A ground-state mean from energy bounds: the Ising model in a tilted field on an infinite ladder with crossed diagonals

Each site has a spin ½ with Pauli matrices X, Y, Z, and a string is a product of these. H is the sum of h over all shifts of the site numbers by multiples of 2. Its ground-state energy is e₀ for each copy of h. Enclose ⟨O⟩ in any ground state that those shifts leave unchanged, for
  (a) h = −2Z₁Z₂ − Z₁Z₃ − Z₁Z₄ − Z₂Z₃ − Z₂Z₄ − X₁ − X₂ − Z₁ − Z₂
    O = Z₁ + Z₂
  (b) h = −3Z₁Z₂ − 3Z₁Z₃ − 4Z₁Z₄ − 4Z₂Z₃ − 3Z₂Z₄ − 4X₁ − 4X₂ − 2Z₁ − 2Z₂
    O = Z₁Z₂ + Z₁Z₃ + Z₁Z₄ + Z₂Z₃ + Z₂Z₄
  (c) h = −Z₁Z₂ − Z₁Z₃ − Z₁Z₄ − Z₂Z₃ − Z₂Z₄ − X₁ − X₂ − Z₁ − Z₂
    O = X₁ + X₂
  (d) h = −2Z₁Z₂ − 2Z₁Z₃ − 2Z₁Z₄ − 2Z₂Z₃ − 2Z₂Z₄ − 2X₁ − 2X₂ − Z₁ − Z₂
    O = X₁ + X₂

Bounds are rounded outwards (lower ones down, upper ones up). Percentages come from the rounded numbers as printed.

(a) For an upper bound, take the state (unnormalized, with Z = 1 on ↑), repeated every two sites:
  |↑↑⟩ on sites 1 and 2, with ⟨X₁⟩ = ⟨X₂⟩ = 0, ⟨Z₁⟩ = ⟨Z₂⟩ = ⟨Z₁Z₂⟩ = 1
A term's mean is the product of its parts' means in the blocks. This gives ⟨h⟩ = −2 − 1 − 1 − 1 − 1 − 1 − 1 = −8.

From here on, consider only states that H's shifts leave unchanged, so that a string and its shifts have the same mean. If K = h + λO has ⟨K⟩ ≥ L in every such state, then in a ground state λ⟨O⟩ is at least L minus the trial energy.

For λ = 1, K = −2Z₁Z₂ − Z₁Z₃ − Z₁Z₄ − Z₂Z₃ − Z₂Z₄ − X₁ − X₂. On any set of mutually anticommuting strings P, Σ⟨P⟩² ≤ 1, because the operator Σ⟨P⟩P has the mean Σ⟨P⟩² and squares to that same number. These inequalities can be added with weights. The weighted sets
  2 × {Z₁Z₂, X₁}
  1 × {Z₁Z₃, X₁}
  1 × {Z₂Z₃, X₂}
  1 × {Z₁Z₄, X₄}
  1 × {Z₂Z₄, X₂}
add up to 2⟨Z₁Z₂⟩² + ⟨Z₁Z₃⟩² + ⟨Z₁Z₄⟩² + ⟨Z₂Z₃⟩² + ⟨Z₂Z₄⟩² + 3⟨X₁⟩² + 3⟨X₂⟩² ≤ 6. By Cauchy–Schwarz, with each squared coupling divided by its coefficient in that sum,
  ⟨K⟩² ≤ 6·(4/2 + 1 + 1 + 1 + 1 + 1/3 + 1/3) = 40,
so ⟨O⟩ ≥ (−√40 + 8) ≥ 1.675.

From above we keep the trivial ⟨O⟩ ≤ 2.

Hence 1.675 ≤ ⟨O⟩ ≤ 2.000, which is 8.1% of [−2, 2]. Numerically (uncertified, on a ring of 12 sites) ⟨O⟩ ≈ 1.979.

(b) For an upper bound, take the state, repeated every two sites:
  7|↑↑⟩ + |↑↓⟩ + |↓↑⟩ on sites 1 and 4, with ⟨X₁⟩ = ⟨X₄⟩ = 14/51, ⟨Z₁⟩ = ⟨Z₄⟩ = 49/51, ⟨Z₁Z₄⟩ = 47/51
This gives ⟨h⟩ = −3·(49/51)·(49/51) − 3·(49/51)·(49/51) − 4·(47/51) − 4·(49/51)·(49/51) − 3·(49/51)·(49/51) − 4·(14/51) − 4·(14/51) − 2·(49/51) − 2·(49/51) ≤ −21.7258.

For λ = 2, K = −Z₁Z₂ − Z₁Z₃ − 2Z₁Z₄ − 2Z₂Z₃ − Z₂Z₄ − 4X₁ − 4X₂ − 2Z₁ − 2Z₂. The weighted sets
  4 × {X₁, Z₁}
  4 × {X₂, Z₂}
  2 × {Z₁Z₂, X₁}
  2 × {Z₁Z₃, X₁}
  4 × {Z₂Z₃, X₂}
  3 × {Z₁Z₄, X₁}
  1 × {Z₁Z₄, X₄}
  2 × {Z₂Z₄, X₂}
add up to 2⟨Z₁Z₂⟩² + 2⟨Z₁Z₃⟩² + 4⟨Z₁Z₄⟩² + 4⟨Z₂Z₃⟩² + 2⟨Z₂Z₄⟩² + 11⟨X₁⟩² + 11⟨X₂⟩² + 4⟨Z₁⟩² + 4⟨Z₂⟩² ≤ 22. By Cauchy–Schwarz,
  ⟨K⟩² ≤ 22·(1/2 + 1/2 + 4/4 + 4/4 + 1/2 + 16/11 + 16/11 + 4/4 + 4/4) = 185,
so ⟨O⟩ ≥ (−√185 + 21.7258)/2 ≥ 4.062.

From above we keep the trivial ⟨O⟩ ≤ 5.

Hence 4.062 ≤ ⟨O⟩ ≤ 5.000, which is 9.4% of [−5, 5]. Numerically ⟨O⟩ ≈ 4.778.

(c) For an upper bound, take the state, repeated every two sites:
  7|↑↑⟩ + |↑↓⟩ + |↓↑⟩ on sites 1 and 2, with ⟨X₁⟩ = ⟨X₂⟩ = 14/51, ⟨Z₁⟩ = ⟨Z₂⟩ = 49/51, ⟨Z₁Z₂⟩ = 47/51
This gives ⟨h⟩ = −47/51 − (49/51)·(49/51) − (49/51)·(49/51) − (49/51)·(49/51) − (49/51)·(49/51) − 14/51 − 14/51 − 49/51 − 49/51 ≤ −7.0845.

For λ = 1, K = −Z₁Z₂ − Z₁Z₃ − Z₁Z₄ − Z₂Z₃ − Z₂Z₄ − Z₁ − Z₂. The weighted sets
  1 × {Z₁}
  1 × {Z₂}
  1 × {Z₁Z₂}
  1 × {Z₁Z₃}
  1 × {Z₂Z₃}
  1 × {Z₁Z₄}
  1 × {Z₂Z₄}
add up to ⟨Z₁Z₂⟩² + ⟨Z₁Z₃⟩² + ⟨Z₁Z₄⟩² + ⟨Z₂Z₃⟩² + ⟨Z₂Z₄⟩² + ⟨Z₁⟩² + ⟨Z₂⟩² ≤ 7. By Cauchy–Schwarz,
  ⟨K⟩² ≤ 7·(1 + 1 + 1 + 1 + 1 + 1 + 1) = 49,
so ⟨O⟩ ≥ (−√49 + 7.0845) ≥ 0.084.

For λ = −1, K = −Z₁Z₂ − Z₁Z₃ − Z₁Z₄ − Z₂Z₃ − Z₂Z₄ − 2X₁ − 2X₂ − Z₁ − Z₂. The weighted sets
  2 × {X₁, Z₁}
  2 × {X₂, Z₂}
  2 × {Z₁Z₂, X₁}
  2 × {Z₁Z₃, X₁}
  2 × {Z₂Z₃, X₂}
  1 × {Z₁Z₄, X₁}
  1 × {Z₁Z₄, X₄}
  2 × {Z₂Z₄, X₂}
add up to 2⟨Z₁Z₂⟩² + 2⟨Z₁Z₃⟩² + 2⟨Z₁Z₄⟩² + 2⟨Z₂Z₃⟩² + 2⟨Z₂Z₄⟩² + 7⟨X₁⟩² + 7⟨X₂⟩² + 2⟨Z₁⟩² + 2⟨Z₂⟩² ≤ 14. By Cauchy–Schwarz,
  ⟨K⟩² ≤ 14·(1/2 + 1/2 + 1/2 + 1/2 + 1/2 + 4/7 + 4/7 + 1/2 + 1/2) = 65,
so ⟨O⟩ ≤ (√65 − 7.0845) ≤ 0.978.

Hence 0.084 ≤ ⟨O⟩ ≤ 0.978, which is 22% of [−2, 2]. Numerically ⟨O⟩ ≈ 0.333.

(d) For an upper bound, take the state, repeated every two sites:
  7|↑↑⟩ + |↑↓⟩ + |↓↑⟩ on sites 1 and 4, with ⟨X₁⟩ = ⟨X₄⟩ = 14/51, ⟨Z₁⟩ = ⟨Z₄⟩ = 49/51, ⟨Z₁Z₄⟩ = 47/51
This gives ⟨h⟩ = −2·(49/51)·(49/51) − 2·(49/51)·(49/51) − 2·(47/51) − 2·(49/51)·(49/51) − 2·(49/51)·(49/51) − 2·(14/51) − 2·(14/51) − 49/51 − 49/51 ≤ −12.2475.

For λ = 3/2, K = −2Z₁Z₂ − 2Z₁Z₃ − 2Z₁Z₄ − 2Z₂Z₃ − 2Z₂Z₄ − (1/2)X₁ − (1/2)X₂ − Z₁ − Z₂. The weighted sets
  1 × {X₁, Z₁}
  1 × {X₂, Z₂}
  2 × {Z₁Z₂, X₁}
  2 × {Z₁Z₃, X₁}
  2 × {Z₂Z₃, X₂}
  1 × {Z₁Z₄, X₁}
  1 × {Z₁Z₄, X₄}
  2 × {Z₂Z₄, X₂}
add up to 2⟨Z₁Z₂⟩² + 2⟨Z₁Z₃⟩² + 2⟨Z₁Z₄⟩² + 2⟨Z₂Z₃⟩² + 2⟨Z₂Z₄⟩² + 6⟨X₁⟩² + 6⟨X₂⟩² + ⟨Z₁⟩² + ⟨Z₂⟩² ≤ 12. By Cauchy–Schwarz,
  ⟨K⟩² ≤ 12·(4/2 + 4/2 + 4/2 + 4/2 + 4/2 + (1/4)/6 + (1/4)/6 + 1 + 1) = 145,
so ⟨O⟩ ≥ (−√145 + 12.2475)/(3/2) ≥ 0.137.

For λ = −2, K = −2Z₁Z₂ − 2Z₁Z₃ − 2Z₁Z₄ − 2Z₂Z₃ − 2Z₂Z₄ − 4X₁ − 4X₂ − Z₁ − Z₂. The weighted sets
  1 × {X₁, Z₁}
  1 × {X₂, Z₂}
  2 × {Z₁Z₂, X₁}
  2 × {Z₁Z₃, X₁}
  2 × {Z₂Z₃, X₂}
  1 × {Z₁Z₄, X₁}
  1 × {Z₁Z₄, X₄}
  2 × {Z₂Z₄, X₂}
add up to 2⟨Z₁Z₂⟩² + 2⟨Z₁Z₃⟩² + 2⟨Z₁Z₄⟩² + 2⟨Z₂Z₃⟩² + 2⟨Z₂Z₄⟩² + 6⟨X₁⟩² + 6⟨X₂⟩² + ⟨Z₁⟩² + ⟨Z₂⟩² ≤ 12. By Cauchy–Schwarz,
  ⟨K⟩² ≤ 12·(4/2 + 4/2 + 4/2 + 4/2 + 4/2 + 16/6 + 16/6 + 1 + 1) = 208,
so ⟨O⟩ ≤ (√208 − 12.2475)/2 ≤ 1.088.

Hence 0.137 ≤ ⟨O⟩ ≤ 1.088, which is 24% of [−2, 2]. Numerically ⟨O⟩ ≈ 0.364.